A ground-state bootstrap for a spin-½ chain of period two with XIZ, XX, X and Z terms

Each cell n ∈ ℤ has two spins ½, with Pauli matrices (Xₙ, Yₙ, Zₙ) and (X′ₙ, Y′ₙ, Z′ₙ), and

H = Σₙ [−X′ₙZ′ₙ₊₁ − X′ₙXₙ₊₁ − 0.5 X′ₙ + 0.75 Z′ₙ].

Without a trial state, bound ⟨Z′ₙ⟩ and the energy per cell, e, in every translation-invariant ground state.

Bounds are rounded outwards (lower ones down, upper ones up). Widths and percentages come from the printed bounds.

A ground state is stationary and no local operator A can lower its energy, so ⟨[H, A]⟩ = 0 and ⟨A†[H, A]⟩ ≥ 0. For example,

[H, Xₙ] = 0,
[H, Zₙ] = 2i(X′ₙ₋₁Yₙ),
[H, X′ₙ] = 2i(0.75Y′ₙ − X′ₙ₋₁Y′ₙ),
[H, Z′ₙ] = 2i(0.5Y′ₙ + Y′ₙXₙ₊₁ + Y′ₙZ′ₙ₊₁).

A semidefinite program over locally translation-invariant density matrices on five spins (ordered 1, 1′, 2, …) gives only ⟨Z′ₙ⟩ ≥ −1. Each line adds one equation, or the real part of one inequality, rescaled and with its strings translated to the origin. It was picked for its gain and brevity, from up to 12 violated ones tried at that step. Its value at the previous optimum and the program's new bound follow. Any last steps that gained almost nothing are left out.
- A = 2Z₂ − iX′₁Y₂: ⟨3Z′₁ − 20X′₁X₂ − 4X′₁Z′₂⟩ ≤ −16 (was −3.00), and now ⟨Z′ₙ⟩ ≥ −0.814.
- A = Y′₁X₂: ⟨4Z′₁ + 3X′₁X₂ + 2Z′₁X₂ + 4Z′₁X₂Z′₂ − 4X′₁X′₂X₃⟩ = 0 (was −1.28), and now ⟨Z′ₙ⟩ ≥ −0.773.
- A = 2Z₂ − iX′₁Y₂ − iZ′₁Y₂: ⟨5X′₁ − 5Z′₁ + 20X′₁X₂ + 4Z′₁X₂ − 4X′₁X′₂ + 8X′₁Z′₂ − 4Z′₁Z′₂⟩ ≥ 16 (was 14.48), and now ⟨Z′ₙ⟩ ≥ −0.759.

Starting afresh from ⟨Z′ₙ⟩ ≤ 1:
- A = X′₁Z₂ − 2iY′₁Z₂ + 2Z′₁Z₂: ⟨38X′₁ − 51Z′₁ + 4X′₁X₂ + 8Z′₁X₂ − 8X′₁X′₂ + 52X′₁Z′₂ − 8Z′₁Z′₂⟩ ≥ 28 (was −59.00), and now ⟨Z′ₙ⟩ ≤ 0.681.
- A = Y′₁: ⟨3X′₁ + 2Z′₁ + 4Z′₁X₂ − 4X′₁X′₂ + 4Z′₁Z′₂⟩ = 0 (was 6.56), and now ⟨Z′ₙ⟩ ≤ 0.529.
- A = Y₂ + 2iZ₂ + X′₁Y₂: ⟨8X₁ − 16X′₁ − 3Z′₁ + 24X′₁X₂ + 4X′₁Z′₂⟩ ≥ 16 (was −26.18), and now ⟨Z′ₙ⟩ ≤ 0.394.
- A = Y′₁X₂: ⟨4Z′₁ + 3X′₁X₂ + 2Z′₁X₂ + 4Z′₁X₂Z′₂ − 4X′₁X′₂X₃⟩ = 0 (was 1.29), and now ⟨Z′ₙ⟩ ≤ 0.324.

Starting afresh from e ≤ 2.200:
- A = Z₁X′₁ − 2iZ₁Y′₁ + Z₁Z′₁: ⟨16X₁ − 29X′₁ + 33Z′₁ − 44X′₁X₂ + 4Z′₁X₂ + 4X′₁X′₂ − 40X′₁Z′₂ + 4Z′₁Z′₂ + 16X′₁X₂X′₂ − 16X′₁X₂Z′₂⟩ ≤ −20 (was 139.00), and now e ≤ 0.442.
- A = Z₂ − iX′₁Y₂ + X′₁Z₂: ⟨4X₁ − 4X′₁ − 3Z′₁ + 6X′₁X₂ + 3Z′₁X₂ + 4X′₁Z′₂ − 4X′₁Z′₂X₃⟩ ≥ 4 (was −8.86), and now e ≤ 0.084.
- A = 2Z₂ − 2iX′₁Y₂ − Y′₁Y₂: ⟨18X′₁ − 23Z′₁ + 38X′₁X₂ + 4Z′₁X₂ + 24X′₁Z′₂ + 8Z′₁X₂Z′₂ − 8X′₁X′₂X₃⟩ ≥ 44 (was −6.01), and now e ≤ −1.054.

The state may be averaged over complex conjugation and over the Pauli strings that commute with H, which settles many equations. With the remaining ones that fit the window (for single strings A within it), and the inequalities of all A on k adjacent spins, the bounds are as follows. Widths are those of e, relative to the estimate |e| ≈ 1.52317 from the trial state below.

spins | k | equations | ⟨Z′ₙ⟩ | e | width / |e| | time
4 | 1 | 2 | −1 to 0.560 | −1.615 to −0.477 | 75% | 0.1 s
5 | 2 | 4 | −0.750 to 0.226 | −1.531 to −1.349 | 12% | 0.2 s
6 | 3 | 40 | −0.647 to 0.174 | −1.524 to −1.412 | 7.4% | 1 s
7 | 4 | 81 | 0.164 to 0.180 (unconverged) | −1.529 to −1.518 (unconverged) | 0.72% | 23 s

A matrix-product state of bond dimension 8 has ⟨Z′ₙ⟩ = 0.1714 and proves e ≤ −1.52317. On seven spins:

conditions | ⟨Z′ₙ⟩
equations only | −0.829 to 0.844
equations, k = 1 | −0.808 to 0.365
equations, k = 2 | −0.731 to 0.175
equations, k = 3 | −0.629 to 0.174
equations, k = 4 | 0.164 to 0.180 (unconverged)
e ≤ −1.52317 only | 0.147 to 0.199
equations, k = 4, e ≤ −1.52317 | 0.1683 to 0.1759 (unconverged)

Without a trial state, the best bounds are 0.164 ≤ ⟨Z′ₙ⟩ ≤ 0.174 and −1.524 ≤ e ≤ −1.518. They come from the first table's row for six spins, except for the lower bound on ⟨Z′ₙ⟩ and the upper bound on e, from the first table's row for seven spins. The programs' certificates are not printed.